Free energy of the spin-½ anisotropic XY antiferromagnet in a field on the star (3.12.12) lattice at T = 6

The infinite star (3.12.12) lattice has sites A to F in each cell (x,y). The bonds are A–B, A–C, A–F(0,−1), B–C, B–E(−1,0), C–D, D–E, D–F, E–F and their translates, where a bare letter means cell 0. Each site has Pauli matrices X, Y, Z, and H is the sum of 2 XᵢXⱼ + YᵢYⱼ over bonds and −Zᵢ over sites. Bound f = −T ln tr e^(−H/T) per site.

Bounds are rounded outwards (lower ones down, upper ones up). Gaps and their scale Δ come from the printed numbers, and Δ is rounded up.

Cover the lattice with copies of a tile of N sites. The product of their Gibbs states gives Nf ≤ −T ln tr e^(−H_tile/T) + ⟨cut bonds⟩ (Gibbs–Bogoliubov). For a lower bound, put bonds related by H's symmetries in one class, and divide each coupling in the tile by the share of its class that the tiles keep. H is then the mean of that tiling's symmetric images, and as f is concave in H, Nf is at least the scaled tile's free energy.

The tile 1 = A, 2 = B, 3 = C, 4 = D, 5 = E, 6 = F has the trace e^(1.60) + 2e^(1.59) + e^(3/2) + e^(1.50) + e^(1.37) + … ≈ 102.38, and the cut bonds average zero, so f ≤ −4.6286. Scaling 3–4 by 3 makes the trace e^(5/2) + 2e^(2.49) + e^(2.47) + e^(2.14) + 2e^(1.99) + … ≈ 162.15, so f ≥ −5.0886.

Now order the sites by y, then x, then letter. Give each a shield, a few earlier sites, and let h be its bonds to earlier sites plus its field. By strong subadditivity, f is at least the mean over sites of ⟨h⟩ − T[S(site and shield) − S(shield)]. Each term alone is at least −T ln λmax(R), where R is e^(−h/T) traced over the site.
A has the earlier neighbour F(0,−1), and R has eigenvalues 2.164, 2.176. Its shield then grows by E(−1,0), F(1,−1), F(−1,0).
B has the earlier neighbours A, E(−1,0), and R has eigenvalues 2.028, 2.144, 2.496, 2.612. Its shield then grows by F(1,−1), F(−1,0).
C has the earlier neighbours B, A, and R has eigenvalues 2.028, 2.144, 2.496, 2.612. Its shield then grows by F(1,−1), F(−1,0).
D has the earlier neighbour C, and R has eigenvalues 2.164, 2.176. Its shield then grows by F(1,−1), F(−1,0), F(2,−1).
E has the earlier neighbour D, and R has eigenvalues 2.164, 2.176. Its shield then grows by F(1,−1), F(2,−1), F(−1,0).
F has the earlier neighbours E, D, and R has eigenvalues 2.028, 2.144, 2.496, 2.612. Its shield then grows by F(−1,0), F(2,−1).
So −ln(2.176 × 2.612 × 2.612 × 2.176 × 2.176 × 2.612) gives f ≥ −5.22. The Markov entropy decomposition instead minimizes that mean over density matrices that agree wherever their images under H's symmetries overlap, with shields grown to k sites. Its gap to the best tiling's f ≤ −4.6286 is given relative to Δ = 0.606, the most that the best lower bound lets f lie below −T ln 2.
k | unknown averages | f ≥ | gap/Δ | time
1 | 20 | −4.7912 | 27% | 0.1 s
2 | 50 | −4.7650 | 23% | 0.1 s
3 | 305 | −4.7649 | 22% | 0.4 s
4 | 1223 | −4.7644 | 22% | 2 s

These are some uncertified averages in the density matrices that attain those bounds, with a dash where none of them holds the sites.
average | k = 1 | k = 2 | k = 4
⟨XX⟩ on A, B | −0.231 | −0.220 | −0.219
⟨YY⟩ on A, B | −0.130 | −0.128 | −0.128
⟨XX⟩ on A, F(0,−1) | −0.318 | −0.316 | −0.314
⟨YY⟩ on A, F(0,−1) | −0.162 | −0.159 | −0.158
⟨Z⟩ on A | 0.141 | 0.142 | 0.142
⟨XX⟩ on A, E(−1,0) | 0.613 | 0.072 | 0.069
⟨XX⟩ on F(0,−1), E(−1,0) | – | −0.032 | −0.022
⟨XX⟩ on D, F(1,−1) | – | 0.053 | 0.005
⟨XX⟩ on C, F(1,−1) | – | −0.153 | −0.002

For comparison, the high-temperature series −T ln 2 − (17/4)T⁻¹ + 3T⁻² + (233/24)T⁻³ is no bound. It is set beside the bounds on f here.
T | k = 2 ≥ | tiles ≤ | series
24 | −16.808 | −16.772 | −16.807
12 | −8.648 | −8.578 | −8.645
6 | −4.765 | −4.628 | −4.739
3 | −3.093 | −2.833 | −2.803
3/2 | −2.520 | −2.079 | 0.337